Replacing the long-range repulsion in [4]radialene by a short-range lower bound

The molecule is C₈H₈, with the SMILES C=C1C(=C)C(=C)C1=C. Its eight carbons, numbered in that order, have one π orbital each, and the eight bonds are 1–2–3–4, 5–6, 7–8, 2–7, 3–5 and 5–7. The Hamiltonian is H = −Σ tᵢⱼhᵢⱼ + U Σ nᵢ↑nᵢ↓ + Σ Vᵢⱼ(nᵢ − 1)(nⱼ − 1), where hᵢⱼ = Σσ (c†ᵢσ cⱼσ + h.c.) hops along a bond. The hopping tᵢⱼ is 2.2 eV on 2–3, 2–7, 3–5 and 5–7, and 2.6 eV on the other bonds, with U = 11.26 eV. The geometry is idealized as flat, with bonds of 1.4 Å, regular rings and radial bonds from the rings. The last sum has each pair of atoms once. At r Å apart, Vᵢⱼ is Ohno's form U/√(1 + (Ur/14.4)²) rounded to 0.01 eV, which at the shortest distances gives 7.59 eV at 1.40 Å, 6.11 eV at 1.98 Å and 4.99 eV at 2.59 Å.

E₀ is the lowest energy of this finite Pariser–Parr–Pople model with eight π electrons. How much of the repulsion can a short-range model keep, while staying below it as an operator?

Bounds are rounded outwards (lower ones down, upper ones up), and the uniform repulsion W is rounded down. Errors come from the printed numbers.

Up to one-body terms the repulsion is ½Σᵢⱼ Vᵢⱼnᵢnⱼ, with Vᵢᵢ = U. Its rows for inequivalent atoms are:
atom 1: 11.26, 7.59, 4.99, 3.98, 3.98, 2.91, 4.99, 3.98
atom 2: 7.59, 11.26, 7.59, 4.99, 6.11, 3.98, 7.59, 4.99

Put xᵢ = nᵢ − 1, so that Σxᵢ = 0; all eigenvalues below are on such neutral vectors. If V − W is positive semidefinite on them, dropping ½x·(V − W)x can only lower the energy. This is Onsager's argument, and it leaves the repulsion W and a one-body potential. The simpler model's ground state, tried in the full H, also gives an upper bound. A uniform on-site W can be as large as V's least eigenvalue, 1.637 eV, whose charge pattern is (0.16, −0.47, 0.47, −0.16, −0.47, 0.16, 0.47, −0.16). With W = 1.63 eV, the dropped term's mean in H's numerical ground state is spread over V's eigenvectors as follows.

eigenvalue v | ⟨x²⟩ along it | ½(v − 1.63)⟨x²⟩
1.637 | 0.6684 | 0.002
2.801 (2 modes together) | 1.2872 | 0.754
5.790 | 0.5124 | 1.066
6.763 | 0.2009 | 0.516
10.699 (2 modes together) | 0.1711 | 0.776

A small semidefinite program then chooses, for each of three ranges, a W that is positive semidefinite on neutral vectors and makes that mean nearly least, and V − W ⪰ 0 is checked exactly after rounding. The table has one entry of each symmetry class where some W isn't 0.

atom or pair | V | W on-site | W up to one bond | W up to two bonds
1 | 11.26 | 4.50 | 6.21 | 6.20
2 | 11.26 | 0.71 | 3.24 | 5.05
1–2 | 7.59 | 0 | 1.59 | 2.00
2–3 | 7.59 | 0 | 0.53 | 2.00
1–3 | 4.99 | 0 | 0 | 0.20
2–5 | 6.11 | 0 | 0 | 1.12

Each interacting model's energy is certified by Cholesky factorization in every spin sector, in about 6.2 s. The best determinant found gives −15.994 eV, which is 1.307 eV above the last row's upper bound. Errors are measured from that bound, as shares of this correlation energy.

W | largest eigenvalue of V − W | dropped term's mean in H's state | Σ⟨nᵢ↑nᵢ↓⟩ in the simpler model | E₀ ≥ | E₀ ≤ | lower bound's error
none (Hartree) | 10.70 | 5.428 | 2.00 | −24.024 | −15.829 | 514%
uniform on-site | 9.07 | 3.114 | 1.75 | −20.967 | −16.619 | 280%
on-site | 7.77 | 1.923 | 1.57 | −19.526 | −16.938 | 170%
up to one bond | 4.05 | 0.829 | 1.48 | −18.197 | −17.227 | 69%
up to two bonds | 3.36 | 0.269 | 1.44 | −17.591 | −17.279 | 22%
all of V | 0.00 | 0.000 | 1.42 | −17.302 | −17.301 | –

Cutting V off in the fluctuations x, while keeping the one-body potential, isn't safe. Taking U alone or U and the bonds' Vᵢⱼ as W leaves least eigenvalues of −9.62 and −8.80 eV in V − W, and gives energies of about −10.075 and −22.085 eV, the first of which is above E₀.